The saturation field of the Hubbard model on the square lattice

Spin-½ electrons move on an infinite two-dimensional lattice. The bond vectors, in the lattice basis, are (1,0), (0,1). Each site has four bonds.

  H = −Σ_bonds t T_ij + Σ_sites (U/2) q_i²,

with T_ij = Σ_σ (c†_iσ c_jσ + h.c.) and q_i = n_i − 1. Here t = 1 and U = 4. There is n = 1 electron per site. A field adds −ω times the total Sᶻ. What is the least ω = ω_c at which the state with all spins up is a ground state?

Bounds are rounded outwards (lower ones down, upper ones up), and Lanczos's values of Δ up. Percentages come from the printed bounds.

A lower bound on ω_c. The polarized state cannot hop, and is an eigenstate of H with energy 0 per site. If one flipped spin changes H by Δ, a dilute gas of them wins for ω < −Δ. Apply S⁻_i, summed over the cells R with phase exp(ik·R) at k = (π, π). Lanczos's recursion from this state has the diagonal elements 0, 4, 4, 4, 4 and squared couplings 16, 20, 15.2, 1636/95. Two vectors give Δ = 2 − √(4 + 16) ≤ −2.4721, and further ones −3.4031, −3.7401 and −3.9054.
A larger basis has every configuration, up to translation, that H reaches in a few steps from a flip within one site. With 145 of them, the lowest Δ is about 0.000 at k = (0, 0), −0.899 at (0, π/2), −1.657 at (0, π), −1.046 at (π/3, π/3), −3.143 at (2π/3, 2π/3), −3.069 at (π, π/2) and −4.086 at (π, π). At k = (π, π) the proved bounds are:
steps | configurations | ω_c is at least
1 | 5 | 2.4721
2 | 13 | 3.4031
3 | 25 | 3.7601
4 | 41 | 3.9201
6 | 85 | 4.0448
9 | 181 | 4.0959
12 | 313 | 4.1091
The flip can also fall apart. A hole at k = (π, π) changes H by at most −2.0000, and a distant down electron at k = (0, 0) by at most −2.0000, so ω_c ≥ 4, which is no better.

An upper bound. Spread the terms of one cell of H − ωSᶻ over equivalent places in a cluster operator h. The whole is then a positive sum of symmetric copies of h, so if all spins up is lowest in each, it is an exact ground state. The table has the least ω for which this was proved, with each type of term's total shared equally and with the shares optimized. Sites are named by position, so 10 is the site at (1,0).
row | sites | bonds | equal weights | optimized | excess over 4.1091 | seconds
(a) | 00 01 | 1 | 6.247 | 6.247 | 52% | <0.1
(b) | 00 01 10 | 2 | 6.308 | 5.657 | 38% | <0.1
(c) | 00 01 10 11 | 4 | 5.372 | 5.372 | 31% | <0.1
(d) | 00 01 02 11 | 3 | 6.882 | 5.334 | 30% | <0.1
(e) | 00 01 02 10 11 | 5 | 5.822 | 5.154 | 25% | 0.3
(f) | 01 10 11 12 21 | 4 | 7.540 | 5.124 | 25% | 0.2
(g) | 00 01 02 10 11 12 | 7 | 5.395 | 5.016 | 22% | 0.6
(h) | 01 02 10 11 12 21 | 6 | 6.393 | 4.996 | 22% | 0.8
(i) | 00 01 02 10 11 12 21 | 8 | 5.920 | 4.899 | 19% | 3

Row (a), with sites numbered from 1 as listed, has bonds 12. At ω = 6.25, take
  h = −2 T_12 + 2(q_1² + q_2²)/2 − 6.25(Sᶻ_1 + Sᶻ_2)/2.
All spins up has −3.125. With Sᶻ lower by ½, 1, 3/2, … the lowest levels exceed that by about 0.56, 0.002, 3.69, 6.25. So ω_c ≤ 6.25. The table's 6.247 has a separate certificate, not shown, with less rounded coefficients.

Row (b) has bonds 12 13. At ω = 5.66, take
  h = −2(T_12 + T_13)/2 + 1.414 q_1² + 0.586(q_2² + q_3²)/2 − 2.83 Sᶻ_1 − 2.83(Sᶻ_2 + Sᶻ_3)/2.
All spins up has −2.83. The levels exceed that by about 0.23, 0.001, 0.82, 1.33, 4.02, 5.66. So ω_c ≤ 5.66. The table's 5.657 has a separate certificate.

Row (f) has bonds 13 23 34 35. At ω = 5.13, take
  h = −2(T_13 + T_23 + T_34 + T_35)/4 + 0.719(q_1² + q_2² + q_4² + q_5²)/4 + 1.281 q_3² − 2.567(Sᶻ_1 + Sᶻ_2 + Sᶻ_4 + Sᶻ_5)/4 − 2.563 Sᶻ_3.
All spins up has −2.565. The levels exceed that by about 0.10, 0.001, 0.41, 0.59, 1.01, 1.18, 1.62, 1.78, 4.06, 5.13. So ω_c ≤ 5.13. The table's 5.124 has a separate certificate.

Row (g) has bonds 12 14 23 25 36 45 56. At ω = 5.02, take
  h = −1.223(T_12 + T_23 + T_45 + T_56)/4 − 0.153(T_14 + T_36)/2 − 0.624 T_25 + 0.564(q_1² + q_3² + q_4² + q_6²)/4 + 1.436(q_2² + q_5²)/2 − 1.912(Sᶻ_1 + Sᶻ_3 + Sᶻ_4 + Sᶻ_6)/4 − 3.108(Sᶻ_2 + Sᶻ_5)/2.
All spins up has −2.51. The levels exceed that by about 0.07, 0.0007, 0.25, 0.37, 0.64, 0.78, 1.09, 1.30, 2.08, 2.50, 4.09, 5.02. So ω_c ≤ 5.02. The table's 5.016 has a separate certificate.

Row (i) is best, and equal weights reach only 5.372. Result: 4.1091 ≤ ω_c ≤ 4.899. So no larger complex can lie more than 0.7899 per flip below the best of the trial states. The upper bound comes from row (i), by a separate certificate that is not shown.